Sums of squares for the gap of a 5-state chain with a matrix-product ground state

On an infinite chain with the states |0⟩, |1⟩, |2⟩, |3⟩, |4⟩, Ω has amplitudes ⋯A(s₁)A(s₂)⋯, where
A(0) = [[0,2,0], [0,0,1], [0,0,0]]
A(1) = [[0,0,0], [1,0,0], [0,2,0]]
A(2) = [[0,0,0], [2,0,0], [0,−1,0]]
A(3) = [[2,0,0], [0,3,0], [0,0,2]]
A(4) = [[0,2,0], [0,0,−1], [0,0,0]]
In H = Σhᵢ, each h = P₁ + 2P₂ + P₃ + P₄ + 2P₅ acts on 2 adjacent sites. The P's project on the spans of these orthogonal vectors (squared norms in brackets):
P₁: φ₁ = |00⟩ + |04⟩ (2); φ₂ = |40⟩ + |44⟩ (2); φ₃ = |00⟩ − |04⟩ − |40⟩ + |44⟩ (4)
P₂: φ₄ = |01⟩ − |10⟩ − |14⟩ − |41⟩ (4); φ₅ = |01⟩ + |10⟩ + |14⟩ − |20⟩ − |24⟩ − |41⟩ (6); φ₆ = 2|01⟩ − |02⟩ + 2|41⟩ − |42⟩ (10); φ₇ = |10⟩ − |14⟩ + 2|20⟩ − 2|24⟩ (10); φ₈ = |01⟩ + 12|02⟩ + |10⟩ + |14⟩ + 2|20⟩ + 2|24⟩ − |41⟩ − 12|42⟩ (300); φ₉ = 28|01⟩ + 11|02⟩ + 58|10⟩ − 22|14⟩ + 16|20⟩ + 56|24⟩ − 50|33⟩ − 8|41⟩ + 29|42⟩ (11550)
P₃: φ₁₀ = 3|03⟩ − 2|30⟩ + 2|34⟩ − 3|43⟩ (26); φ₁₁ = 2|03⟩ − 3|30⟩ − 3|34⟩ + 2|43⟩ (26)
P₄: φ₁₂ = |11⟩ + |22⟩ (2); φ₁₃ = |11⟩ − |12⟩ − |22⟩ (3); φ₁₄ = |11⟩ + 2|12⟩ + 12|21⟩ − |22⟩ (150)
P₅: φ₁₅ = 2|13⟩ + 2|23⟩ − 2|31⟩ − |32⟩ (13); φ₁₆ = |13⟩ − 2|23⟩ − 2|31⟩ + 2|32⟩ (13)
Bound the bulk gap Δ.

All bounds are rounded outwards (lower ones down, upper ones up). The percentage width comes from the printed bounds, as does the percentage after “at least”, which is rounded down.

The entries of A(s₁)A(s₂) give the 2-site states that occur in Ω:
(1,1): 2|01⟩ + 4|02⟩ + 4|33⟩ + 2|41⟩ + 4|42⟩
(1,2): 6|03⟩ + 4|30⟩ + 4|34⟩ + 6|43⟩
(1,3): 2|00⟩ − 2|04⟩ + 2|40⟩ − 2|44⟩
(2,1): 2|13⟩ + 4|23⟩ + 3|31⟩ + 6|32⟩
(2,2): 2|01⟩ − |02⟩ + 2|10⟩ + 2|14⟩ + 4|20⟩ + 4|24⟩ + 9|33⟩ − 2|41⟩ + |42⟩
(2,3): 2|03⟩ + 3|30⟩ − 3|34⟩ − 2|43⟩
(3,1): 2|11⟩ + 4|12⟩ − |21⟩ − 2|22⟩
(3,2): 6|13⟩ − 3|23⟩ + 4|31⟩ − 2|32⟩
(3,3): 2|10⟩ − 2|14⟩ − |20⟩ + |24⟩ + 4|33⟩
They span 9 of 25 dimensions. Products of length 2 span all 3×3 matrices and 3 sites have exactly 9 zero-energy states. So on any longer stretch those differ only by their end indices, and Ω is the infinite chain's only one.

The transfer map E(X) = ΣA(s)XA(s)ᵀ is [[4,8,0], [5,9,2], [0,5,4]] on X₁₁,X₂₂,X₃₃, 6 on X₁₂ (likewise transposed), 4 on X₁₃ (likewise transposed) and 6 on X₂₃ (likewise transposed). From (x + 1)(x − 4)³(x − 6)⁴(x − 14) = 0 its top eigenvalue is λ = 14, with left eigenvector L = diag(5, 10, 2) and right R = diag(8, 10, 5). The next in modulus is 6, so the correlation length is 1.18.

Upper bound. Superpose, with phases zˣ = e^(ikx), the states in which site x has B in place of A, where B(0) = e₂₂, B(1) = 0, B(2) = 0, B(3) = e₂₁, B(4) = e₂₂ in matrix units eᵢⱼ. A term of H feels only the copies with B under it, and each φ with N ≠ 0 contributes:
φ | N = ⟨φ|BA + zAB⟩ | weight × tr(N†LNR)/‖φ‖²
φ₁ | 4ze₁₂ | 400
φ₂ | 4ze₁₂ | 400
φ₄ | −4ze₃₂ | 160
φ₅ | 6ze₃₂ | 240
φ₉ | −150ze₂₁ | 24000/77
φ₁₁ | 8ze₁₁ − 18ze₂₂ | 17480/13
φ₁₅ | 2ze₃₁ | 128/13
φ₁₆ | 4ze₃₁ | 512/13
The sum 2905.5, over λ²tr(LR) = 29400, is the energy per site: 0.09883 at k = 0. Copies 0,1,2,3 sites apart overlap by 2/15, 2/35, 6/245, 18/1715, and the Fourier sum of all overlaps is the squared norm per site, 1/3. So Δ ≤ 0.297. The single mode Σₓe^(ikx)(Oₓ − ⟨O⟩)Ω with O = |3⟩⟨2| and k = 0 gives 0.562. Optimizing B on 1, 2, 3 sites (36, 180, 900 parameters, 9 s) gives Δ ≤ 0.292, 0.279, 0.278 at k = 0.

A short certificate, checked exactly, is M = 0.52{h₁,h₂} + 0.48{h₂,h₃} + {h₁,h₃} + ΣᵢΣ_P aᵢ(P) g(P) Pᵢ ≥ 0, where h = Σg(P) P:
P | g | a₁, a₂, a₃ | g − Σa
P₁ | 1 | 0.2, 0.45, 0.28 | 0.07
P₂ | 2 | 0.55, 0.9, 0.48 | 0.07
P₃ | 1 | 0.2, 0.57, 0.16 | 0.07
P₄ | 1 | 0.3, 0.4, 0.23 | 0.07
P₅ | 2 | 0.4, 1.17, 0.36 | 0.07
The anticommutators have total weight 1 at each distance up to 2, as in H², and farther terms commute and have products ≥ 0. So the translates of M add up to at most H² − 0.07H, and Δ ≥ 0.07.

Lower bounds. Let εₘ be the least nonzero level of m consecutive terms with open ends. Terms more than 1 apart commute, so their products are ≥ 0, and ‖h‖ ≤ 2. Squaring the block and adding its translates, as Knabe did, then gives Δ ≥ (mεₘ − 2)/(m − 1), which no length below makes positive. More flexibly, a semidefinite program makes Σᵢⱼhᵢhⱼ/(m − |i − j|) − γΣhᵢ/m + Y⊗1 − 1⊗Y ≥ 0 on the block, where Y acts on the excited states of m − 1 terms, within each class of strings that they connect. Over all translates Y cancels and only distant products are missing, so H² ≥ γH and Δ ≥ γ.
m | largest matrix | εₘ ≥ | unknowns in Y | γ | seconds
2 | 30 | 0.4589 | 39 | fails (≈ −0.29) | 0.06
3 | 145 | 0.3894 | 1269 | 0.236 | 3

What mattered at m = 3. Each version of that inequality is limited by a worst block state (uncertified), whose products at distance 0, 1, … add up to about the best γ, in units of its energy. With Y = 0 it has 29, 49, 22% of its energy on successive terms, whereas Y forces equal shares.
version | % of its energy in the leading parts of h | products by distance | γ
Y = 0 | P₄: 37, P₂: 33, P₅: 19, P₃: 11 | 1.518, −1.603, 0.024 | none
no products beyond distance 1 | P₂: 54, P₅: 16, P₃: 10, P₁: 10, the rest: 10 | 1.697, −1.896 | none
full | P₃: 42, P₁: 28, P₂: 24, P₅: 5, the rest: 1 | 1.286, −1.095, 0.046 | 0.236
The best trial state puts 31, 17, 48, <1, 4% of its energy in P₁, P₂, P₃, P₄, P₅.

So 0.236 ≤ Δ ≤ 0.278, a width of 15% of the upper bound. The level ε₃ exceeds Δ by at least 40%. A ring of 6 sites has gap 0.274 (uncertified).